Weighted clusters for the spin-1/2 XXZ model on the line graph of the NbO net, J = (−1, −1), Δ = −2

Spins 1/2 sit on the infinite line graph of the NbO net (a site on each of its bonds, with two sites joined if those bonds meet). Its 3D cell has six sites (A1 to A6), and A4(−1,−1,−1) is A4 shifted by (−1,−1,−1) cells. Each cell's 18 bonds form two symmetry classes:
class 1, J₁ = −1: A1–A2, A1–A3, A1–A4, A1–A5, A2–A4(−1,−1,−1), A2–A5(0,−1,0), A2–A6(−1,−1,0), A3–A4(−1,0,0), A3–A5(0,0,1), A3–A6(−1,−1,0), A4–A6, A5–A6 (making a connected net)
class 2, J₂ = −1: A1–A6, A1–A6(−1,−1,0), A2–A3, A2–A3(0,−1,−1), A4–A5, A4–A5(1,0,1) (making chains)
H = Σ J (SˣᵢSˣⱼ + SʸᵢSʸⱼ + Δ SᶻᵢSᶻⱼ) counts each bond once, with Δ = −2 and ħ = 1. Bound the ground-state energy per site, e.

Bounds are rounded outwards (lower ones down, upper ones up). Gaps and percentages come from the printed numbers.

Let t₁, t₂ be the means of ⟨SˣSˣ + SʸSʸ⟩ over each class and z₁, z₂ those of ⟨SᶻSᶻ⟩ over each class. Then e = −2t₁ − t₂ + 4z₁ + 2z₂. One bond splits by its total Sᶻ, with levels −1, 0, 0.5. Term by term, e ≥ −3 × 1 = −3.0000.

Any state bounds e from above. These repeat a unit along the given cell vectors, perhaps with commuting or disjoint gates on top, so that interval arithmetic can evaluate them on the infinite lattice.
optimized unit | repeated by | e ≤
six unentangled spins | (1,0,0) (0,1,0) (0,0,1) | −0.75 + 10⁻⁶
six spins with 18 commuting gates exp(−iθSᶻSᶻ), one a bond, in local axes | (1,0,0) (0,1,0) (0,0,1) | −1.0033
one 14-site and one 4-site cluster | (1,1,−1) (1,0,1) (0,1,1) | −0.9182
one 14-site and one 4-site cluster joined by four 4-site gates | (1,1,−1) (1,0,1) (0,1,1) | −1.0199

For Anderson's cluster bound, spread one cell's total couplings, −12 for t₁, −6 for t₂, 24 for z₁ and 12 for z₂, over the matching terms in a cluster, to make an operator W. Averaged over its symmetry copies, ⟨W⟩ = 6e in the ground state, so e ≥ λ/6 for its lowest eigenvalue λ. The weights can be tuned, and other terms added with weights that cancel over equivalent places, since neither changes that average. These are six of 49 clusters tried with tuned weights, each the best trade-off of bound and simplicity in its size range, except V, picked as a weaker contrast:
I, A1 with four of its six neighbours: A1, A4, A5, A6, A2
II, A1 with its six neighbours: A1, A6, A6(−1,−1,0), A2, A3, A4, A5
III, a triangle with four of its ten neighbours and two further sites: A1, A5, A6, A4, A4(−1,0,−1), A2(0,1,0), A3(0,0,−1), A3(1,0,0), A2(1,1,1)
IV, a triangle with nine of its ten neighbours: A1, A5, A6, A4, A2(0,1,0), A3(0,0,−1), A1(1,1,0), A6(−1,−1,0), A2, A3, A2(1,1,0), A3(1,1,0)
V, a tetrahedron with eight of its twelve neighbours: A1, A4, A5, A6, A2, A3, A2(0,1,0), A3(1,0,0), A3(0,0,−1), A2(1,1,0), A3(1,1,0), A2(1,1,1)
VI, a triangle with its ten neighbours and one further site: A1, A5, A6, A4, A4(−1,0,−1), A5(1,0,1), A2(0,1,0), A3(0,0,−1), A1(1,1,0), A6(−1,−1,0), A2, A3, A2(1,1,0), A3(1,1,0)

The table has certified lower bounds on e, with the number of free weights in brackets. The gap is from a row's best bound to the best trial state's energy, relative to that energy's magnitude, 1.0199.
cluster | sites | bonds by class | equal weights | tuned weights | added pair terms | added four-site terms | gap | seconds
I | 5 | 5+2 | −1.4020 | −1.2801 (6) | none free | −1.2799 (8) | 25% | <0.1
II | 7 | 8+4 | −1.2665 | −1.1196 (4) | none free | −1.1194 (6) | 9.8% | 0.2
III | 9 | 10+5 | −1.2657 | −1.1072 (16) | −1.1032 (22) | not run | 8.2% | 0.9
IV | 12 | 14+7 | −1.2619 | −1.0892 (16) | −1.0770 (26) | not run | 5.6% | 9
V | 12 | 12+6 | −1.3122 | −1.1963 (4) | none free | −1.1937 (12) | 17% | 3
VI | 14 | 16+9 | −1.2743 | −1.0787 (22) | −1.0729 (50) | not run | 5.2% | 53
On VI, tuned weights close 77% of the gap from −1.2743 and added pair terms 2.3%. The 9 sites of III beat the 12 of V by 0.0905.

Number the sites of II from 1 to 7. Each row's terms share its weight evenly.
for | terms | equal weight | mean in a ground state of that W | tuned weight
t₁ | 1–4, 1–5, 1–6, 1–7 | −6 | 0.246 | −17.57
t₁ | 2–6, 2–7, 3–4, 3–5 | −6 | 0.330 | 5.57
t₂ | 1–2, 1–3 | −3 | 0.246 | −8.79
t₂ | 4–5, 6–7 | −3 | 0.330 | 2.79
z₁ | 1–4, 1–5, 1–6, 1–7 | 12 | −0.054 | 15.31
z₁ | 2–6, 2–7, 3–4, 3–5 | 12 | −0.080 | 8.69
z₂ | 1–2, 1–3 | 6 | −0.054 | 7.66
z₂ | 4–5, 6–7 | 6 | −0.080 | 4.34
Equal weights let t₁ be 0.246 on 1–4 but 0.330 on the equivalent 2–6. Tuning gives these two terms the weights −4.4 and 1.4, and both means become 0.280 in a mixture of the tuned W's lowest states. For total Sᶻ = 1/2, 3/2, 5/2, 7/2, W's lowest levels are −6.7180, −6.1464, −5.0371, 9.0000. With these rounded weights, interval Cholesky factorization proves W ≥ −6.7180, so e ≥ −1.1197. The table's −1.1196 comes from a separate certificate, with the weights tuned to seven decimals.

The best lower bound is the table's entry for VI with added pair terms, whose certificate isn't printed. So −1.0729 ≤ e ≤ −1.0199, which is 0.2699 to 0.3229 below the unentangled state's −0.75.
uncertified mean | optimum of cluster VI | best trial state | difference × coefficient in e
t₁ | 0.2584 | 0.2509 | 0.0150
t₂ | 0.2587 | 0.2507 | 0.0080
z₁ | −0.0494 | −0.0446 | 0.0192
z₂ | −0.0499 | −0.0445 | 0.0108
The last column adds up to 0.0530, which is cluster VI's gap.

Retuning cluster IV, without added terms, at other values of Δ gives these bounds, beside its uncertified means:
Δ | e ≥ | t₁ | t₂ | z₁ | z₂
−3.5 | −1.3314 | 0.24 | 0.24 | −0.05 | −0.07
−3 | −1.2467 | 0.25 | 0.25 | −0.05 | −0.07
−2.5 | −1.1657 | 0.26 | 0.26 | −0.05 | −0.06
−1.5 | −1.0175 | 0.27 | 0.27 | −0.04 | −0.05
−1 | −0.9509 | 0.27 | 0.28 | −0.04 | −0.05
0 | −0.8357 | 0.28 | 0.28 | −0.03 | −0.04
Used as a trial state at another Δ, the original ground state has energy e + (−2z₁ − z₂)(Δ + 2), which can't be below that row's bound. Since e ≤ −1.0199, Δ = 0 gives 2z₁ + z₂ ≤ (−0.8357 + 1.0199)/(−2) ≤ −0.092 and Δ = −3.5 gives 2z₁ + z₂ ≥ (−1.3314 + 1.0199)/1.5 ≥ −0.208.